Lattice gas on the garnet lattice, with a hard core, V₃ and V₄

The infinite garnet lattice has sites (0,2,−3), (−1,0,−2), (3,0,−2), (0,−2,−1), (2,−3,0), (−2,−1,0), (2,1,0), (−2,3,0), (0,2,1), (−3,0,2), (1,0,2), (0,−2,3), repeated with periods (4,4,4), (4,−4,4) and (−4,4,4), with metric R² = x² + y² + z². Each site has an occupation n = 0 or 1, and H = Σ V nᵢnⱼ, counting each pair once, with couplings labelled by symmetry class. No two particles may form a pair of class 1 or 2.

class | R² | example | pairs per site
1 | 6 | (2,1,0) to (0,2,1) | 2
2 | 14 | (−2,−1,0) to (0,2,1) | 4
3 | 16 | (2,−3,0) to (2,1,0) | 1
4 | 20 | (−2,−1,0) to (2,1,0), ends share no class-1 neighbours | 2

Bound the least energy per site E₀ at each density θ from 0 to close packing, for (V₃, V₄) = (−4, 1), (20, −9) and (10, 7).

With spatial averages θ = ⟨n⟩ and P = ⟨nᵢnⱼ⟩, the energy per site is E = V₃P₃ + 2V₄P₄. An inequality that holds in every state of a small cluster can be averaged over all the cluster's symmetry images. That makes it a linear constraint on these moments in any configuration, periodic or not. Below, a, b, c, … are the values on a cluster's sites, in order, and brackets give the classes of their pairs. Coexisting domains of two structures attain the chord between their points (θ, E). Kanamori's method proves a chord to be E₀ by writing E minus the chord as a sum of nonnegative terms.

For (−4, 1), E = −4P₃ + 2P₄. A search of periodic cells suggests these structures, with moments (θ, P₃, P₄):
I: the empty lattice; (0, 0, 0); E = 0
II: particles only where x ≡ 1 mod 4 (12-site cell, space group I-4c2); (1/6, 1/6, 0); E = −2/3
III: particles only where z ≡ 1 mod 2 (12-site cell, space group I4₁/acd); (1/3, 1/3, 1/3); E = −2/3

On the pair a (2,−3,0), b (2,1,0) [in class 3], L₁ = ⟨b(1−a)⟩ = θ − P₃ ≥ 0.
Chord I–II is exact, as E + 4θ = 4L₁ + 2P₄ ≥ 0.
On the octahedron a (−1,0,−2), b (0,−2,−1), c (−2,−1,0), d (2,1,0), e (0,2,1), f (1,0,2) [ab, ac, ad, ae, bc, bd, bf, ce, cf, de, df, ef excluded; af, be, cd in class 4], the integer N = a+b+c+d+e+f has ⟨N⟩ = 6θ and ⟨N²⟩ = 6θ + 6P₄, so (N−1)(N−2) ≥ 0 gives L₂ = 1 − 6θ + 3P₄ ≥ 0.
Chord II–III is exact, as E + 2/3 = 4L₁ + (2/3)L₂ ≥ 0.
On (−2,−1,0), (2,1,0) [in class 4], L₃ = ⟨b(1−a)⟩ = θ − P₄ ≥ 0.
Also 1/3 − θ = (1/3)L₂ + L₃, so III is close-packed.

So at chemical potential μ the ground state has θ = 1/6 for −4 < μ < 0. A linear program at fixed θ also bounds E₀, starting from the range that the one-site moment leaves each term alone (Fréchet's inequalities). The table gives its bound at the θ of II and III as larger clusters are admitted, and the worst gap there, relative to |E| = 2/3 of II.

θ | 1/6 | 1/3 | gap
each term alone (Fréchet) | −2/3 | −4/3 | 100%
plus L on ≤ 6 sites | −2/3 | −2/3 | 0

For (20, −9), E = 20P₃ − 18P₄. The candidates are:
I: θ = 0, E = 0
IV: particles only at (0,−2,3), (0,2,5), with periods (4,4,4), (4,−4,4), (−4,4,4) (12-site cell, space group Fddd); (1/6, 0, 1/6); E = −3
III: θ = 1/3, E = 2/3

Chord I–IV is exact, as E + 18θ = 18L₃ + 20P₃ ≥ 0.
On a (−1,0,−2), b (3,0,−2), c (0,−2,−1), d (2,−3,0), e (2,1,0), f (4,−2,1), g (1,0,2), add these lines, whose means follow the arrows:
  g − (b + c + d + e + f) → −4θ
  2ab + de → 3P₃
  −2ag → −2P₄
  cf − bg → 0, in a further class 4′, with R² = 20
Over 16 allowed states the least sum is −1, so L₄ = 1 − 4θ + 3P₃ − 2P₄ ≥ 0.
Chord IV–III is exact, as E − (22θ − 20/3) = (14/3)L₃ + (20/3)L₄ ≥ 0.
So θ = 1/6 for −18 < μ < 22.

For (10, 7), E = 10P₃ + 14P₄. The candidates are:
I: θ = 0, E = 0
V: particles only at (−1,0,−2), (5,0,2), with periods (4,4,4), (4,−4,4), (−4,4,4) (12-site cell, space group I4₁22); (1/6, 0, 0); E = 0
VI: particles only at (0,2,−11), (0,−2,−9), (−2,1,−4), (2,3,−4), (0,−2,−1), (4,−2,1), (0,2,1), (4,2,3), (−1,0,6), (1,4,6), (0,−2,11), (0,2,13), with periods (8,0,0), (0,8,0), (4,4,20) (60-site cell, space group I4₁22); (1/5, 0, 1/15); E = 14/15
III: θ = 1/3, E = 8

Chord I–V is exact, as E = 10P₃ + 14P₄ ≥ 0.
Chord V–VI is exact, as E − (28θ − 14/3) = (14/3)L₂ + 10P₃ ≥ 0.
On a (−1,0,−2), b (3,0,−2), c (0,−2,−1), d (2,−3,0), e (−2,−1,0), f (2,1,0), g (4,−2,1), k (0,2,1), l (1,0,2), m (0,−2,3), add:
  −(a + c + d + f + l) → −5θ
  cm + df → 2P₃
  al − gm → 0, in class 4
  ad − bk → 0, in a further class 5, with R² = 22
  am − be → 0, in a further class 6, with R² = 30
Over 42 allowed states the least sum is −1, so L₅ = 1 − 5θ + 2P₃ ≥ 0.
Chord VI–III is exact, as E − (53θ − 29/3) = (14/3)L₂ + 5L₅ ≥ 0.
So θ = 1/6 for 0 < μ < 28 and θ = 1/5 for 28 < μ < 53. At θ = 1/3 the linear program's bound, with Fréchet's inequalities always kept, drops from 8 to 10/3 without L₂. No other single L matters there.

The searches whose results were kept took 0.2 s, with candidate clusters and inequalities already listed.